The mixture A₂BC in a one-dimensional trap, with contact forces

Two bosons A of mass 2, one particle B of mass 6 and one particle C of mass 1 move in ℝ, each with p²/2m + ½mx² (ħ = ω = 1). A pair at distance r has V = 0 for AA, V = 4δ(r) for AB, V = −3δ(r) for AC and V = 2δ(r) for BC. E is the ground-state energy.

Bounds, including those on the pairs' levels, are rounded outwards (lower ones down, upper ones up). The gap and percentages come from the printed numbers.

The total mass is 4 + 6 + 1 = 11. Post's identity makes H − 1/2 a sum of pair terms ½wp² + ½kr² + V, with k = mm′/11 and w = (m + m′)²/(11mm′). For gδ(r) the lowest level is η√(wk), where 2Γ(¾ − η/2)/Γ(¼ − η/2) = −γ and γ = g/(w³k)^¼.
pair | number | k | w | √(wk) | γ | η | level ≥
AA | 1 | 4/11 | 4/11 | 0.3636 | 0 | 0.5000 | 0.1818
AB | 2 | 12/11 | 16/33 | 0.72727 | 6.736 | 1.34389 | 0.9773
AC | 2 | 2/11 | 9/22 | 0.272727 | −8.9814624 | −40.330235 | −10.9992
BC | 1 | 6/11 | 49/66 | 0.6364 | 2.9097 | 1.1814 | 0.7518
So E ≥ 0.5 + 0.1818 + 2 × 0.9773 − 2 × 10.9992 + 0.7518 = −18.6102.

The internal kinetic energy of A₂ can be reshared, since any normalized mix of pᵢ − P/N, pⱼ − P′/N′ and two species' relative momentum is conjugate to r, with P and P′ their total momenta. A share s from N bosons of total mass M gives like pairs w = 4s/M, and n unlike pairs √w = Σ√(s(N − 1)²/Mn) + √((M + M′)²/11MM′n). A gives 0.001 (was 4/11) to AA, 0.01 (was 6/11) to AB and 0.989 (was 1/11) to AC (30 ms to optimize).
pair | w, rounded down | √(wk) | γ | η | level ≥
AA | 0.001 × 1 ≥ 0.0010000 | 0.01907 | 0 | 0.5000 | 0.0095
AB | [√(0.01 × 1/8) + √(25/132)]² ≥ 0.22141 | 0.4915 | 12.126 | 1.4101 | 0.6930
AC | [√(0.989 × 1/8) + √(25/88)]² ≥ 0.78252 | 0.377195 | −5.521923 | −15.237633 | −5.7476
BC | 49/66 ≥ 0.74242 | 0.6364 | 2.9097 | 1.1814 | 0.7518
Now E ≥ 0.5 + 0.0095 + 2 × 0.6930 − 2 × 5.7476 + 0.7518 = −8.8479.

From above take exp(−½Σar²), with a = 3 for AA, 0.16 for AB, 4.9 for AC and 0.078 for BC. A pair has ⟨r²⟩ = (1/2)R and ⟨δ⟩ = 1/√(πR), where R is its resistance in a network of conductances a. Modes within A have stiffness 2 × 3 + 1 × 0.16 + 1 × 4.9 = 11.06. Energies are rounded up.
pair | R | (1/4)a(1/m + 1/m′) | (1/4)kR | ⟨V⟩ | all such pairs
AA | 2/11.06 ≈ 0.1808 | 0.7500 | 0.0165 | 0 | 0.7665
AB | (1/2)/11.06 + 1/0.39738 ≈ 2.5617 | 0.0267 | 0.6987 | 1.4101 | 4.2710
AC | (1/2)/11.06 + 1/9.863 ≈ 0.1466 | 1.8375 | 0.0067 | −4.4205 | −5.1526
BC | 1/0.3879 ≈ 2.578 | 0.0228 | 0.3516 | 0.7028 | 1.0772
With the centre of mass, E ≤ 1.4621.

So −8.8479 ≤ E ≤ 1.4621. The gap 10.3100 is 83% of the trial state's Σ|⟨V⟩| = 12.4, and resharing closed 49% of Post's. Gaussians of the unrounded widths overshoot the reshared levels by totals of 0.0084 for AA, 2.8748 for AB, 5.3365 for AC and 0.3746 for BC, leaving 1.7157 for the trial state's extra kinetic energy and rounding. Attraction wins, as E is below the free 2. Without the trap this state has internal energy −0.816 or less, so some of the atoms bind by themselves.

Changing only AB gives:
V for AB | A's share to AB | Post | reshared | upper
−4δ(r) | 0.728 | −53.557 | −45.700 | −18.889
2δ(r) | 0.008 | −18.797 | −8.928 | −0.047
8δ(r) | 0.012 | −18.502 | −8.805 | 3.979